Torsional levels of 4-hydroxyindole

Let φ be the C(also bonded to C and C)–C–O–H dihedral angle of 4-hydroxyindole (SMILES Oc1cccc2[nH]ccc12). In cm⁻¹, on 2π-periodic functions,

H = −F d²/dφ² + V, F = 20.8, V = 615 + 14 cos φ − 591 cos 2φ + 49 cos 3φ + 47 cos 4φ + 8 cos 5φ.

V was fitted to MP2/def2-TZVP energies along a relaxed scan (rms error 2 cm⁻¹), and F to the inverse reduced moment of inertia; the rounded numbers define H. Let E₀ < E₁ < … be the levels whose states are even in φ. Bound the ground level E₀ and the spacings above it, and find what they prove about the shape of 4-hydroxyindole. All claims are about this model, not about experiment.

Bounds, including derived ones, the tabulated min U and any figure marked "at least", are rounded outwards (lower ones down, upper ones up). Percentages come from the printed numbers.

Between 0° and 180°, V peaks at 92° (1254.4). The well at 0° has V = 142.00 and V″ = 957.00, so its harmonic quantum is √(2·20.8·957.00) = 199.53 and its harmonic ground level 241.77. The well at 180° has V = 0.00 and V″ = 2267.0, so its harmonic quantum is √(2·20.8·2267.0) = 307.09 and its harmonic ground level 153.55.

For any S(φ), Barta's inequality with exp S gives E₀ ≥ min U, where U = V − 20.8(S″ + S′²). A cosine series S makes U a polynomial in cos φ, whose minimum is checked by Sturm's theorem.

S = −3.4 cos φ gives U ≈ 494.8 − 56.7 cos φ − 470.8 cos 2φ + 49.0 cos 3φ + 47.0 cos 4φ + 8.0 cos 5φ, with the minima 71.3 at 0° and 70.7 at 180°.

S = −3.48 cos φ + 0.9 cos 2φ gives a U with the minima 144.50 at 0° and 143.73 at 164°.

S = −5.0701 cos φ + 0.94207 cos 2φ + 0.18408 cos 3φ gives a U with the minima 149.382 at 0°, 149.381 at 154° and 149.379 at 180°.

cosines in S | best min U found | distance to the upper bound 149.660396, relative to the zero-point energy 150 | time
1 | 70.7 | 53% | 70 ms
2 | 143.7 | 4.0% | 100 ms
3 | 149.37 | 0.19% | 100 ms
4 | 149.647 | 0.0089% | 200 ms
6 | 149.66027 | 8.4×10⁻⁵% | 500 ms

Excited levels need another argument. Keep cos mφ for m ≤ M. Within the omitted waves H ≥ 20.8m², and only the first 5 of them couple back, so a finite matrix bounds every level from below. That floor passes E₁ only from m ≈ √(250.6/20.8) = 3.5. The upper ends are Ritz values, and the results after this table use M = 16.

M | E₀ | E₁ | time
4 | [127, 163] | [239, 256] | 6 ms
8 | [149.652, 149.680] | [250.6288, 250.6307] | 9 ms
12 | [149.660395, 149.660397] | [250.629358, 250.629359] | 10 ms
16 | [149.660395, 149.660396] | [250.629358, 250.629359] | 10 ms

In this table Barta's bound with 4 cosines is passed at M = 8. The lowest harmonic level, 153.55, is too high by at least 3.8.

With E₁ in [250.629358, 250.629359], the spacing E₁ − E₀ is 100.96 to 100.97. The same truncation works in the other sector, where the bounds are subtracted before rounding. Among sin mφ, the lowest level is 290.73 to 290.74 above E₀. E₀ is about 1104.7 below the lowest peak, at 92°.

Which levels belong to the well at 0°? A Ritz vector's residual, over the certified distance to the neighbouring levels, bounds the error in any probability (Davis–Kahan), here by 5×10⁻⁶. The weights from 0° to 92°, with its symmetric images, are:

level | energy | weight
E₀ | [149.660395, 149.660396] | ≤ 0.001
E₁ | [250.629358, 250.629359] | ≥ 0.999

So E₁ is the first of these levels to lie mostly in that range, and it is below the well's rim, 1254.4. That conformer of 4-hydroxyindole is 100.96 to 100.97 cm⁻¹ above the ground level. Against the well at 180°, the minima alone would say 142.00, and the harmonic levels 88.22.

Gaps and ratios use the printed bounds unless stated. Intermediate decimals and uncertified values are each rounded from full precision, but the harmonic levels and the differences between wells use the printed ones.